Weighted clusters for the spin-1/2 Heisenberg model in a field on a bond-depleted face-centred cubic lattice, J = (1, 1, 1, 1), h = 3

Spins 1/2 sit on an infinite face-centred cubic lattice with 1/4 of its bonds removed. Its 3D cell has two sites (A1, A2), and A1(1,0,0) is A1 shifted by (1,0,0) cells. Each cell's nine bonds form four symmetry classes:
class 1, J₁ = 1: A1–A1(1,0,0), A1–A1(0,0,1), A2–A2(1,0,0), A2–A2(0,0,1) (making sheets)
class 2, J₂ = 1: A1–A1(1,0,−1), A2–A2(1,0,−1) (making chains)
class 3, J₃ = 1: A1–A2(1,1,0), A1–A2(0,1,1) (making chains)
class 4, J₄ = 1: A1–A2 (making dimers)
H = Σ J Sᵢ·Sⱼ − h Σ Sᶻᵢ counts each bond once, with h = 3 and ħ = 1. Bound the ground-state energy per site, e.

Bounds are rounded outwards (lower ones down, upper ones up). Unless stated otherwise, gaps and percentages come from the printed numbers.

Let c₁, c₂, c₃, c₄ be the means of ⟨S·S⟩ over each class and m that of ⟨Sᶻ⟩ over the sites. Then e = 2c₁ + c₂ + c₃ + 0.5 c₄ − 3m. Let each bond take the field (1/3)|J| from each end. One bond splits by its total Sᶻ, with levels −0.75, 0.25, −1/12, 7/12. Term by term, e ≥ −(9/2) × 0.75 = −3.3750.

Any state bounds e from above. These repeat a unit along the given cell vectors, perhaps with commuting or disjoint gates on top, so that interval arithmetic can evaluate them on the infinite lattice.
optimized unit | repeated by | e ≤
22 unentangled spins | (3,0,−2) (1,1,2) (0,1,−1) | −0.9546
four spins with 18 commuting gates exp(−iθSᶻSᶻ), one a bond, in local axes | (1,0,1) (1,0,−1) (0,1,1) | −1.0518
one 16-site cluster | (2,1,1) (2,0,−2) (1,−1,0) | −1.0148
one 16-site cluster joined by four 4-site gates | (2,1,1) (2,0,−2) (1,−1,0) | −1.0368

For Anderson's cluster bound, spread one cell's total couplings, 4 for c₁, 2 for c₂, 2 for c₃, 1 for c₄ and −6 for m, over the matching terms in a cluster, to make an operator W. Averaged over its symmetry copies, ⟨W⟩ = 2e in the ground state, so e ≥ λ/2 for its lowest eigenvalue λ. The weights can be tuned, and other terms added with weights that cancel over equivalent places, since neither changes that average. These are five of 38 clusters tried with tuned weights, each the best trade-off of bound and simplicity in its size range, except IV, picked as a weaker contrast:
I, a class-2 bond with five of its 13 neighbours: A1, A1(1,0,−1), A1(0,0,−1), A1(1,0,0), A2(1,1,0), A2, A2(1,0,−1)
II, a class-2 bond with seven of its 13 neighbours: A1, A1(1,0,−1), A1(0,0,−1), A1(1,0,0), A2(1,1,0), A1(−1,0,0), A1(1,0,−2), A2, A2(1,0,−1)
III, A1 with its nine neighbours and two further sites: A1, A2, A1(1,0,0), A1(0,0,1), A2(1,1,1), A2(1,1,0), A2(0,1,1), A1(1,0,−1), A1(−1,0,1), A2(0,1,0), A1(−1,0,0), A1(0,0,−1)
IV, a square with eight of its 22 neighbours: A1, A2, A2(1,0,−1), A1(1,0,−1), A1(0,0,−1), A2(1,0,0), A1(0,−1,−1), A2(1,1,0), A1(−1,0,0), A2(0,0,1), A1(1,0,−2), A2(2,0,−1)
V, A1 with its nine neighbours and four further sites: A1, A2, A1(1,0,0), A1(0,0,1), A2(1,1,1), A2(1,1,0), A2(0,1,1), A1(1,0,−1), A1(−1,0,1), A2(0,1,0), A1(−1,0,0), A1(0,0,−1), A2(2,1,0), A2(0,1,2)

The table has certified lower bounds on e, with the number of free weights in brackets. The gap is from a row's best bound to the best trial state's energy, relative to that energy's magnitude, 1.0518.
cluster | sites | bonds by class | equal weights | tuned weights | added pair terms | added three-site terms | gap | seconds
I | 7 | 4+2+2+2 | −1.7499 | −1.3585 (6) | −1.3580 (10) | −1.3449 (14) | 28% | 0.3
II | 9 | 6+4+2+2 | −1.8342 | −1.2819 (9) | −1.2776 (19) | −1.2599 (39) | 20% | 1
III | 12 | 12+5+8+1 | −1.4520 | −1.2062 (18) | −1.1936 (52) | not run | 13% | 4
IV | 12 | 8+6+4+2 | −1.5607 | −1.3198 (5) | −1.3049 (13) | −1.3000 (38) | 24% | 4
V | 14 | 14+7+10+1 | −1.4667 | −1.1994 (22) | −1.1840 (76) | not run | 13% | 51
On V, tuned weights close 64% of the gap from −1.4667 and added pair terms 3.7%. The 9 sites of II beat the 12 of IV by 0.0401.

Number the sites of II from 1 to 9. Each row's terms share its weight evenly.
for | terms | equal weight | mean in a ground state of that W | tuned weight
c₁ | 1–3, 2–3 | 4/3 | −0.354 | 1.56
c₁ | 1–4, 2–4 | 4/3 | −0.323 | 1.34
c₁ | 1–6, 2–7 | 4/3 | −0.336 | 1.1
c₂ | 1–2 | 0.5 | 0.184 | 1.432
c₂ | 3–6, 3–7 | 1 | 0.224 | 0.521
c₂ | 8–9 | 0.5 | 0.221 | 0.047
c₃ | 1–5, 2–5 | 2 | −0.385 | 2
c₄ | 1–8, 2–9 | 1 | −0.309 | 1
m | 1, 2 | −4/3 | −0.300 | −3.645
m | 3 | −2/3 | 0.410 | −0.539
m | 4 | −2/3 | 0.436 | −0.374
m | 5 | −2/3 | 0.379 | −0.694
m | 6, 7 | −4/3 | 0.464 | −0.389
m | 8, 9 | −4/3 | 0.473 | −0.359
Equal weights let m be −0.300 on site 1 but 0.473 on the equivalent site 8. Tuning gives these two terms the weights −1.8 and −0.18, and both means become 0.169 in a mixture of the tuned W's lowest states. For total Sᶻ = 1/2, 3/2, 5/2, 7/2, 9/2, W's lowest levels are −2.5636, −2.5637, −2.5637, −2.2161, −0.7500, and no other sector goes below the least of them. With these rounded weights, interval Cholesky factorization proves W ≥ −2.5638, so e ≥ −1.2819.

That optimum still tells apart operators that the lattice makes equivalent. Added terms equalize the sets (a), (b) and (c) in turn, each the best of up to four tried, using four of the ten further free weights.
set | added terms | mean just before its turn | weight
(a) | Sᶻ₁Sᶻ₂ | 0.004 | 0.261
(a) | Sᶻ₃Sᶻ₇, Sᶻ₃Sᶻ₆ | −0.022 | −0.312
(a) | Sᶻ₈Sᶻ₉ | −0.019 | 0.051
(b) | Sᶻ₃Sᶻ₈, Sᶻ₃Sᶻ₉ | 0.035 | −0.159
(b) | Sᶻ₆Sᶻ₈, Sᶻ₇Sᶻ₉ | 0.076 | 0.159
(c) | SˣSˣ + SʸSʸ on 3–8, 3–9 | 0.109 | −0.078
(c) | SˣSˣ + SʸSʸ on 6–8, 7–9 | 0.145 | 0.078
The 14 earlier weights are now 1.564, 1.314, 1.122, 1.369, 0.545, 0.086, 2, 1, −3.748, −0.443, −0.373, −0.701, −0.35, −0.385. With this rounding, W ≥ −2.5558, so e ≥ −1.2779, a gain of 0.004. With unrounded weights, the three steps bring 55%, 27% and 18% of the gain. The table's −1.2776 comes from a separate certificate, with all 19 free weights tuned to seven decimals.

The best lower bound is the table's entry for V with added pair terms, whose certificate isn't printed. So −1.1840 ≤ e ≤ −1.0518, which is 0.0972 to 0.2294 below the unentangled state's −0.9546. Diagonalizing 14 sites with periods (2,1,−1) (1,−1,0) (0,1,2) gives an uncertified −0.9090, which the upper bound rules out for the infinite lattice.
uncertified mean | optimum of cluster V | best trial state | difference × coefficient in e
c₁ | −0.1843 | −0.2079 | −0.0472
c₂ | 0.0132 | 0.2293 | 0.2161
c₃ | −0.1706 | −0.2079 | −0.0373
c₄ | −0.2860 | −0.2201 | 0.0330
m | 0.1716 | 0.1824 | −0.0324
The last column adds up to 0.1322, which is cluster V's gap.

Retuning cluster III, without added terms, at other values of h gives these bounds, beside some of its uncertified means:
h | e ≥ | m
0 | −0.9364 | 0.00
1 | −0.9694 | 0.06
2 | −1.0599 | 0.12
4 | −1.4090 | 0.23
5 | −1.6717 | 0.29
7 | −2.3855 | 0.42
Used as a trial state at another h, the original ground state has energy e + (−m)(h − 3), which can't be below that row's bound. Since e ≤ −1.0518, h = 5 gives m ≤ (−1.6717 + 1.0518)/(−2) ≤ 0.310 and h = 1 gives m ≥ (−0.9694 + 1.0518)/2 ≥ 0.041.